The first gap of a non-separable two-dimensional optical lattice, without searching the zone

An atom in the infinite continuum has H = −(∂x² + ∂y²) + V, of period 2π in each coordinate, with

V = −0.6 C₁ − 0.6 C₂ + 0.2 C₃ + 0.1 C₄
C₁ = cos x
C₂ = cos y
C₃ = cos x cos y
C₄ = cos 3x cos y

All quantities are dimensionless, and Eₙ(k) is the nth Bloch level. Bound Δ = min E₂(k) − max E₁(k).

Bounds are rounded outwards (lower ones down, upper ones up). Percentages and bounds on Δ come from the printed numbers.

First compare with separable potentials. For factors in [−1, 1], a product falls short of 1 by at most the sum of their shortfalls, and is at most the mean of their squares. Both bounds are exact at the origin:

−1 + cos x + cos y ≤ C₃ ≤ 1/2 + (1/4) cos 2x + (1/4) cos 2y
−1 + cos 3x + cos y ≤ C₄ ≤ 1/2 + (1/4) cos 6x + (1/4) cos 2y
V ≥ V₋ = −0.3 − 0.4 cos x + 0.1 cos 3x − 0.3 cos y
V ≤ V₊ = 0.15 − 0.6 cos x + 0.05 cos 2x + 0.025 cos 6x − 0.6 cos y + 0.075 cos 2y

Their bands are sums of one-dimensional bands, whose edges are periodic or antiperiodic levels. Leaving out the constants:

axis | V₋: band 1 starts above | V₋: band 2 starts above | V₊: band 1 ends below
x | −0.076 | 0.426 | −0.082
y | −0.044 | 0.387 | −0.079

So E₁ ≤ 0.15 − 0.082 − 0.079 = −0.011 and, exciting along y, E₂ ≥ −0.3 − 0.076 + 0.387 = 0.011. That proves Δ ≥ 0.022.

Next put walls at x, y = ±π. Every Bloch state is allowed by free (Neumann) walls, and every state within hard (Dirichlet) walls obeys any Bloch condition. So at all k, E₂ is at least the second free level N₂, and E₁ at most the first hard level D₁. The box's states separate by parity. Term by term V ≥ −(0.6×1 + 0.6×1 + 0.2×1 + 0.1×1) = −1.5, and subdividing the cell proves V ≥ v = −0.957.

The factor cosⁿ(x/2) vanishes on the walls, and has ⟨−∂x²⟩ = n²/(8n − 4) and ⟨cos hx⟩ = n!²/[(n − h)!(n + h)!]. The product with n = 1 and 1 has kinetic energy 1/4 + 1/4, and ⟨C₁⟩ = 1/2, ⟨C₂⟩ = 1/2, ⟨C₃⟩ = 1/4 and ⟨C₄⟩ = 0. So D₁ ≤ −0.050, which with the bound from V₋ gives Δ ≥ 0.061.

N₂ is the least of the second all-even free level and the other parities' lowest ones. To see how one is bounded, take the lowest that is odd only in x.

function | kinetic energy t | mean square
f₁ = sin(x/2) | 0.25 | 1/2
f₂ = sin(x/2) cos y | 1.25 | 1/4
f₃ = sin(3x/2) | 2.25 | 1/2
f₄ = sin(3x/2) cos y | 3.25 | 1/4
f₅ = sin(x/2) cos 2y | 4.25 | 1/4
f₆ = sin(5x/2) | 6.25 | 1/2
f₇ = sin(3x/2) cos 2y | 6.25 | 1/4
f₈ = sin(5x/2) cos y | 7.25 | 1/4
f₉ = sin(5x/2) cos 2y | 10.25 | 1/4
f₁₀ = sin(7x/2) | 12.25 | 1/2
f₁₁ = sin(7x/2) cos y | 13.25 | 1/4
f₁₂ = sin(7x/2) cos 2y | 16.25 | 1/4

C₁f₁ = −(1/2) f₁ + (1/2) f₃
C₂f₁ = f₂
C₃f₁ = −(1/2) f₂ + (1/2) f₄
C₄f₁ = −(1/2) f₈ + (1/2) f₁₁
Vf₁ = 0.3 f₁ − 0.7 f₂ − 0.3 f₃ + 0.1 f₄ − 0.05 f₈ + 0.05 f₁₁
C₁f₂ = −(1/2) f₂ + (1/2) f₄
C₂f₂ = (1/2) f₁ + (1/2) f₅
C₃f₂ = −(1/4) f₁ + (1/4) f₃ − (1/4) f₅ + (1/4) f₇
C₄f₂ = −(1/4) f₆ − (1/4) f₉ + (1/4) f₁₀ + (1/4) f₁₂
Vf₂ = −0.35 f₁ + 0.3 f₂ + 0.05 f₃ − 0.3 f₄ − 0.35 f₅ − 0.025 f₆ + 0.05 f₇ − 0.025 f₉ + 0.025 f₁₀ + 0.025 f₁₂

Orthogonal to f₁ and f₂, H ≥ t + v ≥ 2.25 − 0.957 = 1.293. So E = 0.27 is a lower bound if the Schur complement of H − E on f₁ and f₂ is nonnegative. Each other function lowers that by at most the product of its couplings over t + v − E, which leaves 1/2 × [[a, b], [b, c]], with
a = 0.28 − 0.09/1.023 − 0.005/2.023 − 0.00125/6.023 − 0.00125/12.023 ≥ 0.189
c = 0.64 − 0.0025/1.023 − 0.045/2.023 − 0.06125/3.023 − 0.001875/5.023 − 0.0003125/9.023 − 0.000625/11.023 − 0.0003125/15.023 ≥ 0.594
|b| = |−0.35 + 0.015/1.023 + 0.015/2.023| ≤ 0.328
As a > 0 and ac ≥ b², this level is at least 0.27. That is above the 0.011 from V₋.

In large bases of sines and cosines, Ritz's method and a Schur complement, with V ≥ −0.957 on the omitted functions, give:

walls | first function | its energy | lowest level | second level
free | 1 | 0 | [−0.279, −0.278] | [0.870, 0.871]
free | sin(y/2) | 0.55 | [0.30523, 0.30524] | –
free | sin(x/2) | 0.55 | [0.30518, 0.30519] | –
free | sin(x/2) sin(y/2) | 1.15 | [1.014, 1.015] | –
hard | cos(x/2) cos(y/2) | −0.05 | [−0.10320, −0.10319] | –

So N₂ ≥ 0.30518, from the sin(x/2) level, D₁ ≤ −0.10319, and Δ ≥ 0.40837. Conversely, E₂ ≤ 0.30519 at k = (1/2, 0) and E₁ ≥ −0.10320 at (1/2, 1/2), so Δ ≤ 0.40839. Reflected in the walls, a box's states are Bloch states, and here the walls lose nothing within the precision. Smaller bases, with at least one function for each level, fall short of that upper bound on Δ as follows.

kinetic energy up to | free functions | N₂ ≥ | D₁ ≤ | Δ ≥ | relative shortfall | time
1 | 6 | −0.12 | −0.04 | −0.08 | 120% | 10 ms
2.5 | 13 | 0.3010 | −0.1028 | 0.4038 | 1.1% | 21 ms
5 | 22 | 0.30509 | −0.10287 | 0.40796 | 0.11% | 10 ms
10 | 39 | 0.30517 | −0.10308 | 0.40825 | 0.034% | 12 ms
20 | 71 | 0.30518 | −0.10319 | 0.40837 | 0.0049% | 12 ms

Moving one pair of walls to 0 and 2π gives N₂ ≥ −0.195 and D₁ ≤ 0.366 for x; N₂ ≥ −0.194 and D₁ ≤ 0.366 for y. Each of these fails to separate the bands.